Certified bond orders and charges of a 10-site piece of the triangular lattice in the Hubbard model

The sites, with one orbital each, lie on a triangular grid:

 1   2   3   4
   5       6   7
 8   9      10

The 14 nearest-neighbour bonds are 1–2–3–4, 6–7, 8–9, 1–5, 2–5, 3–6, 4–6, 4–7, 5–8, 5–9, 6–10 and 7–10. The Hamiltonian is H = −t Σ hᵢⱼ + Σ εᵢnᵢ + U Σ nᵢ↑nᵢ↓, where hᵢⱼ = Σσ (c†ᵢσ cⱼσ + h.c.) hops along a bond. Here t = 1 and U = 3, so energies are in units of t. The site energy εᵢ is 1 on site 6, and 0 elsewhere.

Consider the lowest state of this finite lattice model with 10 electrons and total spin S = Sᶻ = 0, or the equal mixture if there are several. We bound its expectation values of 12 local operators X, such as h₈₉, n₁₀, n₆↑n₆↓ and S₈·S₉. A bond's order is ⟨hᵢⱼ⟩/2.

Bounds are rounded outwards (lower ones down, upper ones up, after a tiny safety margin that can shift even round values). Ratios and percentages come from the printed numbers.

The one-electron levels are −2.827, −2.500, −1.210, −0.536, 0.376, 1, 1.138, 1.516, 1.797 and 2.246, so 10 free electrons close a shell below a gap of 0.624. Site by site, the frontier orbitals are (0.37, −0.25, −0.38, 0.51, 0.11, −0.12, 0.31, −0.08, −0.08, −0.51) at 0.376 and (0, 0, 0, 0, 0, 0, 0, 0.71, −0.71, 0) at 1. A Lanczos vector of spin 0 over 63,504 determinants shows that the lowest singlet has ⟨H⟩ ≤ −6.7854, against −5.6889 for the best determinant found, a correlation energy of 1.0965. So that singlet's ⟨X⟩ lies between the least and greatest values over all moments that obey its ceiling on ⟨H⟩, make ⟨A†B⟩ a positive semidefinite matrix, and have ⟨A†Z⟩ = 0 for Z = Σnᵢ − 10 and the total Sᶻ and S⁺. They are also invariant under spin rotations and the symmetry (8↔9). A and B run over 1, cᵢσ, nᵢ, nᵢ↑nᵢ↓, cᵢ↑cᵢ↓ and the spins Sᵢ and the families below, together with adjoints, spin-rotated images and i ↔ j.

level | added | moments | ⟨H⟩ ≥ | room under the ceiling | room/correlation energy | seconds for all X
1 | nᵢ↓cᵢ↑ on the 10 sites | 386 | −8.2078 | 1.4224 | 130% | 2.8
2 | Sᶻᵢcⱼ↑ + S⁻ᵢcⱼ↓ on the 14 bonds | 984 | −7.2198 | 0.4344 | 40% | 17
3 | Sᶻᵢcₖ↑ + S⁻ᵢcₖ↓ on the 11 pairs i, k two bonds apart | 1696 | −7.0571 | 0.2717 | 25% | 61
4 | stationarity conditions, ⟨[H, A†B]⟩ = 0, true of any eigenstate, for A and B of the form cᵢ↑ or nᵢ↓cᵢ↑ | 1802 | −7.0556 | 0.2702 | 25% | 90

Each end of each interval on ⟨X⟩ has its own verified certificate.

X | free electrons | level 1 | level 2 | level 3 | level 4 | symmetry-averaged trial state
h₁₂ | 1.078 | [−0.64, 1.98] | [−0.07, 1.68] | [0.091, 1.548] | [0.219, 1.458] | 0.711
h₁₅ | 1.166 | [−0.66, 1.93] | [0.05, 1.76] | [0.266, 1.665] | [0.336, 1.569] | 1.277
h₂₃ | 1.238 | [−0.69, 1.93] | [0.27, 1.70] | [0.464, 1.601] | [0.561, 1.474] | 1.193
h₄₆ | 0.694 | [−0.81, 1.87] | [−0.22, 1.55] | [−0.104, 1.427] | [0.066, 1.328] | 0.519
h₈₉ | 1.632 | [−0.59, 2.00] | [0.01, 1.88] | [0.196, 1.817] | [0.249, 1.763] | 1.503
h₈₉ − h₄₆ | 0.938 | [−1.78, 2.38] | [−1.11, 1.77] | [−0.849, 1.655] | [−0.748, 1.493] | 0.984
n₆ | 0.473 | [0.11, 1.43] | [0.30, 1.14] | [0.376, 1.064] | [0.512, 0.988] | 0.703
n₁₀ | 1.454 | [0.35, 1.84] | [0.69, 1.58] | [0.784, 1.516] | [0.891, 1.373] | 1.236
n₆↑n₆↓ | 0.056 | [−0.01, 0.50] | [0.00, 0.26] | [0.003, 0.210] | [0.017, 0.175] | 0.075
n₁₀↑n₁₀↓ | 0.528 | [−0.01, 0.85] | [0.00, 0.60] | [0.022, 0.532] | [0.048, 0.439] | 0.286
S₄·S₆ | −0.045 | [−0.73, 0.73] | [−0.50, 0.17] | [−0.417, 0.147] | [−0.406, 0.142] | 0.002
S₈·S₉ | −0.250 | [−0.75, 0.75] | [−0.66, 0.21] | [−0.624, 0.172] | [−0.588, 0.168] | −0.450

No level proves that ⟨h₈₉⟩ > ⟨h₄₆⟩, that the interaction raises ⟨n₆↑n₆↓⟩ or that the interaction lowers ⟨S₈·S₉⟩, as in the trial state. Subtracting level 4's intervals of h₈₉ and h₄₆ would give [−1.079, 1.697], 1.24 times as wide as bounding the difference itself. Stationarity narrows the intervals by 3% for S₄·S₆ up to 34% for n₁₀.

A worse trial state raises the ceiling. At level 3 the interval for h₄₆ then grows like this:

ceiling raised by | room | interval | width/√room
0 | 0.2717 | [−0.104, 1.427] | 2.9
0.3 | 0.5717 | [−0.407, 1.674] | 2.8
0.8 | 1.0717 | [−0.762, 1.875] | 2.5
4 | 4.2717 | [−1.864, 2.001] | 1.9

From the first row to the third, the width goes as the room to the power 0.40.